Rotating before bounding: eight Majorana fermions with eight couplings

The γᵢ are Hermitian, with γᵢγⱼ + γⱼγᵢ = 2δᵢⱼ, and act on 16 states, of both fermion parities. A string is a Hermitian product such as iγ₁γ₂, and squares to 1. Enclose the lowest eigenvalue E₀ of
  (a) H = −iγ₁γ₅ + γ₁γ₂γ₅γ₆ + γ₁γ₃γ₄γ₇ − γ₁γ₃γ₆γ₇ − γ₁γ₆γ₇γ₈ + γ₂γ₃γ₄γ₇ − γ₂γ₄γ₆γ₈ − γ₃γ₅γ₇γ₈
  (b) H = −2iγ₁γ₅ − 3γ₁γ₂γ₅γ₆ − 3γ₁γ₃γ₄γ₇ − γ₁γ₃γ₆γ₇ + 3γ₁γ₆γ₇γ₈ − γ₂γ₃γ₄γ₇ + 3γ₂γ₄γ₆γ₈ + γ₃γ₅γ₇γ₈

Bounds, including intermediate ones, are rounded outwards (lower ones down, upper ones up). Percentages come from the rounded numbers as printed.

(a) A sum Σ aP of mutually anticommuting strings squares to Σ a², so it is at least −√(Σ a²). Splitting the terms into such groups,
  −iγ₁γ₅ − γ₁γ₃γ₆γ₇ − γ₁γ₆γ₇γ₈ ≥ −√(1 + 1 + 1) = −√3
  γ₁γ₂γ₅γ₆ + γ₁γ₃γ₄γ₇ + γ₂γ₃γ₄γ₇ ≥ −√(1 + 1 + 1) = −√3
  −γ₂γ₄γ₆γ₈ − γ₃γ₅γ₇γ₈ ≥ −√(1 + 1) = −√2
and E₀ ≥ −√2 − 2√3 ≥ −4.8784.

A unitary U = exp(iθG/2) keeps the spectrum but changes this bound, so G and θ can be chosen to improve it. A string P that anticommutes with G becomes U†PU = cP + i·sPG, where c = cos θ and s = sin θ. G = iγ₁γ₂γ₃γ₆γ₇γ₈ with c = 0.6, s = −0.8 sends
  −iγ₁γ₅ → −(3i/5)γ₁γ₅ + (4i/5)γ₂γ₃γ₅γ₆γ₇γ₈, γ₁γ₂γ₅γ₆ → 0.6γ₁γ₂γ₅γ₆ − 0.8γ₃γ₅γ₇γ₈, γ₁γ₃γ₄γ₇ → 0.6γ₁γ₃γ₄γ₇ − 0.8γ₂γ₄γ₆γ₈, γ₂γ₃γ₄γ₇ → 0.6γ₂γ₃γ₄γ₇ + 0.8γ₁γ₄γ₆γ₈, −γ₂γ₄γ₆γ₈ → −0.6γ₂γ₄γ₆γ₈ − 0.8γ₁γ₃γ₄γ₇, −γ₃γ₅γ₇γ₈ → −0.6γ₃γ₅γ₇γ₈ − 0.8γ₁γ₂γ₅γ₆
and gives H′ = −(3i/5)γ₁γ₅ + (4i/5)γ₂γ₃γ₅γ₆γ₇γ₈ − 0.2γ₁γ₂γ₅γ₆ − 1.4γ₃γ₅γ₇γ₈ − 0.2γ₁γ₃γ₄γ₇ − 1.4γ₂γ₄γ₆γ₈ − γ₁γ₃γ₆γ₇ − γ₁γ₆γ₇γ₈ + 0.6γ₂γ₃γ₄γ₇ + 0.8γ₁γ₄γ₆γ₈.

Grouping again,
  −(3i/5)γ₁γ₅ − γ₁γ₃γ₆γ₇ − γ₁γ₆γ₇γ₈ + (4i/5)γ₂γ₃γ₅γ₆γ₇γ₈ ≥ −1.733
  −0.2γ₁γ₂γ₅γ₆ − 0.2γ₁γ₃γ₄γ₇ + 0.6γ₂γ₃γ₄γ₇ ≥ −0.664
  0.8γ₁γ₄γ₆γ₈ − 1.4γ₂γ₄γ₆γ₈ − 1.4γ₃γ₅γ₇γ₈ ≥ −2.136
so E₀ ≥ −4.533.

For an upper bound, use the original H and start from the uniform mixture with iγ₁γ₅ = γ₂γ₄γ₆γ₈ = 1, γ₂γ₃γ₄γ₇ = −1. Apply U in turn for
  G = iγ₁γ₃γ₄γ₅γ₆γ₇, c₁ = 21/29, s₁ = −20/29
  G = γ₅γ₆γ₇γ₈, c₂ = 15/17, s₂ = 8/17
  G = iγ₁γ₂γ₃γ₄γ₇γ₈, c₃ = 12/13, s₃ = −5/13
  G = iγ₁γ₂, c₄ = 40/41, s₄ = −9/41
Only products of the fixed strings have nonzero means in the starting state, so ⟨iγ₁γ₅⟩ = c₂c₃c₄ = 7200/9061, ⟨γ₁γ₂γ₅γ₆⟩ = s₁ = −20/29, ⟨γ₁γ₃γ₄γ₇⟩ = c₁c₂s₄ = −2835/20213, ⟨γ₁γ₃γ₆γ₇⟩ = −s₃c₄ = 200/533, ⟨γ₁γ₆γ₇γ₈⟩ = s₂c₃c₄ = 3840/9061, ⟨γ₂γ₃γ₄γ₇⟩ = −c₁c₂c₄ = −12600/20213, ⟨γ₂γ₄γ₆γ₈⟩ = c₃c₄ = 480/533, ⟨γ₃γ₅γ₇γ₈⟩ = 0. This gives ⟨H⟩ = −7200/9061 − 20/29 − 2835/20213 − 200/533 − 3840/9061 − 12600/20213 − 480/533 ≤ −3.9474.

Hence −4.533 ≤ E₀ ≤ −3.9474, a gap of 15% of the trial energy's depth below the spectrum's mean (at 0). Numerically (uncertified) E₀ ≈ −4.3935, so the upper bound has 76% of the slack.

(b) Grouping the terms,
  −2iγ₁γ₅ − γ₁γ₃γ₆γ₇ + 3γ₁γ₆γ₇γ₈ ≥ −√(4 + 1 + 9) = −√14
  −3γ₁γ₂γ₅γ₆ − 3γ₁γ₃γ₄γ₇ − γ₂γ₃γ₄γ₇ ≥ −√(9 + 9 + 1) = −√19
  3γ₂γ₄γ₆γ₈ + γ₃γ₅γ₇γ₈ ≥ −√(9 + 1) = −√10
and E₀ ≥ −√10 − √14 − √19 ≥ −11.2629.

G = iγ₁γ₂γ₃γ₆γ₇γ₈ with c = 0.6, s = −0.8 sends
  −2iγ₁γ₅ → −(6i/5)γ₁γ₅ + (8i/5)γ₂γ₃γ₅γ₆γ₇γ₈, −3γ₁γ₂γ₅γ₆ → −1.8γ₁γ₂γ₅γ₆ + 2.4γ₃γ₅γ₇γ₈, −3γ₁γ₃γ₄γ₇ → −1.8γ₁γ₃γ₄γ₇ + 2.4γ₂γ₄γ₆γ₈, −γ₂γ₃γ₄γ₇ → −0.6γ₂γ₃γ₄γ₇ − 0.8γ₁γ₄γ₆γ₈, 3γ₂γ₄γ₆γ₈ → 1.8γ₂γ₄γ₆γ₈ + 2.4γ₁γ₃γ₄γ₇, γ₃γ₅γ₇γ₈ → 0.6γ₃γ₅γ₇γ₈ + 0.8γ₁γ₂γ₅γ₆
and gives H′ = −(6i/5)γ₁γ₅ + (8i/5)γ₂γ₃γ₅γ₆γ₇γ₈ − γ₁γ₂γ₅γ₆ + 3γ₃γ₅γ₇γ₈ + 0.6γ₁γ₃γ₄γ₇ + 4.2γ₂γ₄γ₆γ₈ − γ₁γ₃γ₆γ₇ + 3γ₁γ₆γ₇γ₈ − 0.6γ₂γ₃γ₄γ₇ − 0.8γ₁γ₄γ₆γ₈.

Grouping again,
  −(6i/5)γ₁γ₅ − γ₁γ₃γ₆γ₇ + 3γ₁γ₆γ₇γ₈ + (8i/5)γ₂γ₃γ₅γ₆γ₇γ₈ ≥ −3.742
  −γ₁γ₂γ₅γ₆ + 0.6γ₁γ₃γ₄γ₇ − 0.6γ₂γ₃γ₄γ₇ ≥ −1.312
  −0.8γ₁γ₄γ₆γ₈ + 4.2γ₂γ₄γ₆γ₈ + 3γ₃γ₅γ₇γ₈ ≥ −5.224
so E₀ ≥ −10.278.

For an upper bound, use the original H and start from the uniform mixture with γ₁γ₂γ₅γ₆ = 1, γ₂γ₄γ₆γ₈ = γ₁γ₆γ₇γ₈ = −1. Apply U in turn for
  G = γ₅γ₆γ₇γ₈, c₁ = 4/5, s₁ = 3/5
  G = iγ₁γ₂γ₃γ₆γ₇γ₈, c₂ = 24/25, s₂ = −7/25
Then ⟨iγ₁γ₅⟩ = s₁c₂ = 72/125, ⟨γ₁γ₂γ₅γ₆⟩ = c₂ = 24/25, ⟨γ₁γ₃γ₄γ₇⟩ = ⟨γ₃γ₅γ₇γ₈⟩ = −s₂ = 7/25, ⟨γ₁γ₃γ₆γ₇⟩ = ⟨γ₂γ₃γ₄γ₇⟩ = 0, ⟨γ₁γ₆γ₇γ₈⟩ = −c₁ = −4/5, ⟨γ₂γ₄γ₆γ₈⟩ = −c₂ = −24/25. This gives ⟨H⟩ = −2·(72/125) − 3·(24/25) − 3·(7/25) + 3·(−4/5) + 3·(−24/25) + 7/25 = −9.872.

Hence −10.278 ≤ E₀ ≤ −9.872, a gap of 4.1% of the trial energy's depth below the spectrum's mean (at 0). Numerically E₀ ≈ −10.0986, so the upper bound has 56% of the slack.